Delsarte–Yudin bounds for 54 axes on ℝP² with the Hertzian repulsion max(0, 1 − r/0.7)^(5/2)

N = 54 undirected axes in ℝ³ act as classical particles. Two at an angle θ have the distance r = sin θ. The energy E sums max(0, 1 − r/0.7)^(5/2) over all 1431 pairs, and E₀ is its minimum. Particles may coincide.

Bounds are rounded outwards (lower ones down, upper ones up). Gaps and the slack on the trial come from the printed bounds, and shares of the slack are rounded so that they add up.

Write max(0, 1 − r/0.7)^(5/2) as f(t), with t = cos²θ. The zonal polynomials of ℝP² are P₁ = (3t − 1)/2, P₂ = (35t² − 30t + 3)/8, P₃ = (231t³ − 315t² + 105t − 5)/16, P₄ = (6435t⁴ − 12012t³ + 6930t² − 1260t + 35)/128, P₅ = (46189t⁵ − 109395t⁴ + 90090t³ − 30030t² + 3465t − 63)/256, … By the addition theorem, each structure factor S_k = 1 + (1/27) Σ_pairs P_k(t) is a sum of squares. For h = Σ c_k P_k,
E = 1458 c₀ − 27 h(1) + Σ_pairs (f − h) + 27 Σ_(k≥1) c_k S_k,
so E₀ ≥ 1458 c₀ − 27 h(1) if h ≤ f and c₁, c₂, … ≥ 0. Numerically f = 0.0326 + 0.142 P₁ + 0.185 P₂ + 0.161 P₃ + 0.108 P₄ + 0.0645 P₅ + 0.0429 P₆ + 0.0340 P₇ + 0.0273 P₈ + … No coefficient with 1 ≤ k ≤ 20 is below −10⁻⁵.

Linear programs find h, and interval arithmetic proves h ≤ f. The dual optimum (uncertified) gives a particle w partners at each contact point t, and its first negative S_k shows the least degree worth trying next. Up to degree 1 nothing beats h = 0 noticeably.
degree | t (w) with w ≥ 0.01 | f(t) | lower bound | next S_k ≤ −0.002 (k ≤ 30) | seconds
2 | 0 (23.5), 0.576 (29.5) | 0, 0.001 | 1.0 | S₃ = −15 | 0.08
3 | 0.111 (34.4), 0.711 (18.6) | 0, 0.026 | 12.9 | S₄ = −13 | 0.09
4 | 0 (15), 0.276 (25.2), 0.785 (12.8) | 0, 0, 0.066 | 22.82 | S₅ = −11 | 0.08
5 | 0.053 (24.3), 0.398 (17.5), 0.558 (2.1), 0.831 (9.2) | 0, 0, 0.001, 0.109 | 27.013 | S₆ = −8.2 | 0.06
7 | 0.03 (18.6), 0.249 (16.2), 0.578 (11.8), 0.865 (6.4) | 0, 0, 0.001, 0.156 | 27.640 | S₈ = −4.0 | 0.1
9 | 0 (8), 0.086 (15.4), 0.315 (13.4), 0.611 (10.2), 0.87 (6) | 0, 0, 0, 0.004, 0.164 | 27.721 | S₁₁ = −4.3 | 0.1
12 | 0 (7), 0.063 (12.5), 0.191 (7.7), 0.355 (10.2), 0.62 (9.6), 0.871 (5.9) | 0, 0, 0, 0, 0.005, 0.165 | 27.769 | S₁₃ = −4.5 | 0.08
30 | 0 (2.1), …, 0.376 (4.7), 0.578 (6.9), 0.677 (3.6), 0.873 (5.7) | 0, …, 0, 0.001, 0.015, 0.169 | 27.8200 | – | 0.1

The best of 300 descents has, numerically, the point group C2h, 30 kinds of site and the Delaunay coordinations 5 (×7), 6 (×46), 7 (×1), with t from 4×10⁻⁷ to 0.898. Its S_k start 0.00017, 0.00025, 0.00055, 0.00028, 0.0055, 0.021, 0.029, 0.19. Its verified energy gives 27.8200 ≤ E₀ ≤ 27.9092. Random positions average 46.61, so the correlation energy (the amount that the upper bound saves) is 18.70. Relative to the correlation energy, the gap is 144% at degree 2, 80% at 3, 27% at 4, 4.8% at 5, 1.4% at 7, 1.0% at 9, 0.75% at 12 and 0.48% at 30.

A short certificate is exactly
h = 0.029715 + 0.12862 P₁ + 0.16327 P₂ + 0.13265 P₃ + 0.0756 P₄ + 0.03119 P₅ + 0.01087 P₆ + 0.00455 P₇ + 0.00164 P₈,
with h ≤ f proved on 31 subintervals. It has h(1) = 0.578105 against f(1) = 1, so E₀ ≥ 27.715. Its slack on the trial is 0.194. From unrounded values, the S_k supply 13.9% of that, including S₅ (2.4%), S₆ (3.2%) and S₈ (4.3%). The table shares out the rest, assigning the trial's pairs to the nearest local minimum of f − h.
t | P₁, P₂, P₃, P₄, P₅, P₆, P₇, P₈ | f | h | pairs | share of slack
0 | −0.5, 0.375, −0.313, 0.273, −0.246, 0.226, −0.209, 0.196 | 0 | −0.000005 | 283 | 4.9%
0.085 | −0.373, 0.088, 0.112, −0.227, 0.251, −0.195, 0.087, 0.034 | 0 | −0.000001 | 353 | 6.3%
0.315 | −0.028, −0.372, 0.252, 0.107, −0.27, 0.096, 0.164, −0.198 | 0 | −0.000004 | 343 | 15.5%
0.611 | 0.417, −0.283, −0.359, 0.072, 0.311, 0.066, −0.238, −0.156 | 0.003923 | 0.003914 | 291 | 40.9%
0.87 | 0.805, 0.424, 0.003, −0.306, −0.407, −0.296, −0.059, 0.176 | 0.163749 | 0.163743 | 161 | 18.5%

The same h gives E₀ ≥ 0.0148575N² − 0.2890525N for every N.
N | lower | upper
52 | 25.143 | 25.316
53 | 26.414 | 26.605
54 | 27.715 | 27.9092
55 | 29.046 | 29.239
56 | 30.406 | 30.611